Free energy of the lattice gas with at most two particles to a bond on the square lattice with second neighbours

The infinite square lattice with second neighbours has a site at each integer (x,y). Sites that differ by (1,0) or (0,1) share a bond of type 1, and those that differ by (1,−1) or (1,1) share a bond of type 2. Each site holds n = 0 to 2 particles, and cᵢⱼ is 1 if nᵢ + nⱼ > 2 and otherwise 0. The Boltzmann weight has a factor (1 − cᵢⱼ) for each bond of type 1 and 3^cᵢⱼ for each bond of type 2. Bound κ = lim Z^(1/N), where Z sums these weights on a rectangle of N sites with free boundaries. The free energy per site is −kT ln κ.

Bounds are rounded outwards (lower ones down, upper ones up). Gaps and percentages come from the printed numbers.

Let λₙ and μₙ be the growth factors of Z per row on an open strip and on a cylinder, with rows of n sites. Building Z column by column instead uses a matrix S that is symmetric, because the weights are mirror symmetric. Rayleigh's principle for S, with half of a strip as trial vector, gives κ^(n−m) ≥ λₙ/λₘ for odd m < n, and tr Sⁿ gives κⁿ ≤ μₙ for even n (Calkin–Wilf).

Each growth factor is the top eigenvalue of a transfer matrix T. Rows equivalent under spatial symmetry form one class. Entry (i, j) sums the weights of all rows of class j that can follow one of class i. Rows that are forbidden, or that nothing can follow, are left out.

Strip of 1, on 0, 1, 2: T = [1 1 1; 1 1 0; 1 0 0] has the characteristic factor x³ − 2x² − x + 1, so λ₁ ≈ 2.2470.
Strip of 2, on 00, 01, 02, 11: T = [1 2 2 1; 1 2 3 1; 1 3 3 0; 1 2 0 1] has the characteristic factor x³ − 7x² + x + 12, so λ₂ ≈ 6.5698.
Cylinder of 2, joined both ways round, on 00, 01, 02, 11: T = [1 2 2 1; 1 2 9 1; 1 9 9 0; 1 2 0 1] has the characteristic factor x³ − 13x² − 47x + 132, so μ₂ ≈ 15.485.
Strip of 3, on 000, 001, 002, 010, 011, 020, 101, 102, 111, 202: T = [1 2 2 1 2 1 1 2 1 1; 1 2 1 1 2 3 1 1 1 0; 1 1 1 3 3 3 0 0 0 0; 1 2 6 1 2 0 1 6 1 9; 1 2 3 1 2 0 1 3 1 0; 1 6 6 0 0 0 9 18 0 9; 1 2 0 1 2 9 1 0 1 0; 1 1 0 3 3 9 0 0 0 0; 1 2 0 1 2 0 1 0 1 0; 1 0 0 9 0 9 0 0 0 0] maps (12, 13, 13, 27, 10, 48, 24, 25, 5, 30) to (268, 296, 293, 612, 228, 1104, 546, 568, 114, 687), so 268/12 ≤ λ₃ ≤ 1104/48. Numerically, λ₃ ≈ 22.824.
Cylinder of 3, on 000, 001, 002, 011, 111: T = [1 3 3 3 1; 1 3 6 3 1; 1 6 6 9 0; 1 3 9 3 1; 1 3 0 3 1] has the characteristic factor x² − 12x − 96, so μ₃ = 6 + 2√33 ≈ 17.489.
Strip of 4, on 0000, 0001, 0002, 0010, 0011, 0020, 0101, 0102, 0110, 0111, 0201, 0202, 1001, 1002, 1011, 1102, 1111, 2002: T = [1 2 2 2 2 2 2 2 1 2 2 2 1 2 2 2 1 1; 1 2 1 2 2 4 2 1 1 2 4 3 1 1 2 1 1 0; 1 1 1 4 1 4 3 3 3 3 3 3 0 0 0 0 0 0; 1 2 4 2 2 3 2 4 1 2 3 9 1 4 2 4 1 3; 1 2 1 2 2 3 2 1 1 2 3 0 1 1 2 1 1 0; 1 4 4 3 3 3 9 9 0 0 9 9 3 6 9 9 0 3; 1 2 3 2 2 9 2 3 1 2 9 27 1 3 2 3 1 0; 1 1 3 4 1 9 3 9 3 3 9 27 0 0 0 0 0 0; 1 2 6 2 2 0 2 6 1 2 0 0 1 6 2 6 1 9; 1 2 3 2 2 0 2 3 1 2 0 0 1 3 2 3 1 0; 1 4 3 3 3 9 9 9 0 0 27 27 3 3 9 9 0 0; 1 3 3 9 0 9 27 27 0 0 27 27 0 0 0 0 0 0; 1 2 0 2 2 6 2 0 1 2 6 0 1 0 2 0 1 0; 1 1 0 4 1 6 3 0 3 3 3 0 0 0 0 0 0 0; 1 2 0 2 2 9 2 0 1 2 9 0 1 0 2 0 1 0; 1 1 0 4 1 9 3 0 3 3 9 0 0 0 0 0 0 0; 1 2 0 2 2 0 2 0 1 2 0 0 1 0 2 0 1 0; 1 0 0 6 0 6 0 0 9 0 0 0 0 0 0 0 0 0], so λ₄ ≈ 84.119.
Cylinder of 4, on 0000, 0001, 0002, 0011, 0101, 0102, 0111, 0202, 1111: T = [1 4 4 4 2 4 4 2 1; 1 4 7 4 2 7 4 9 1; 1 7 7 6 9 18 9 9 0; 1 4 6 4 2 6 4 0 1; 1 4 18 4 2 18 4 81 1; 1 7 18 6 9 54 9 81 0; 1 4 9 4 2 9 4 0 1; 1 18 18 0 81 162 0 81 0; 1 4 0 4 2 0 4 0 1], so μ₄ ≈ 211.44.

Each eigenvalue lies between a Rayleigh quotient and the largest ratio (Tv)ᵢ/vᵢ of a positive vector (Collatz–Wielandt), and what follows uses those enclosures unrounded, or the exact values. The table takes the best m, and gives the least gap so far in ln κ over the estimated entropy, Δ ≈ 0.30 per site.
n | m | κ ≥ | κ ≤ | gap/Δ | time
2 | 1 | 2.9238 | 3.9351 | 99.0% | <0.01 s
3 | 1 | 3.1871 | – | 70% | <0.01 s
4 | 3 | 3.6854 | 3.8133 | 11% | <0.01 s
5 | 3 | 3.7293 | – | 7.4% | <0.01 s
6 | 5 | 3.7954 | 3.8081 | 1.1% | <0.01 s
7 | 5 | 3.8000 | – | 0.71% | <0.01 s
8 | 7 | 3.8064 | 3.8077 | 0.11% | 0.07 s
9 | 7 | 3.80689 | – | 0.071% | 0.06 s
10 | 9 | 3.80750 | 3.80763 | 0.011% | 0.9 s
11 | 9 | 3.807550 | – | 0.0070% | 1 s
12 | 11 | 3.807608 | 3.807622 | 0.0012% | 10 s

Parity matters here: μ₃^(1/3) = 2.596 is below κ. In ln κ, the row n = 4 lies 11% of Δ below the best lower bound and 0.50% above the best upper one, whereas the naive λ₄^(1/4) = 3.028 lies 76% below the lower.

Altogether 1.3370011 ≤ ln κ ≤ 1.3370049. Averaging each interaction independently, like Pauling, gives κ ≈ 3 × (2/3)² × 25/9 = 3.7037, whose logarithm lies 9.2% of Δ below the lower bound.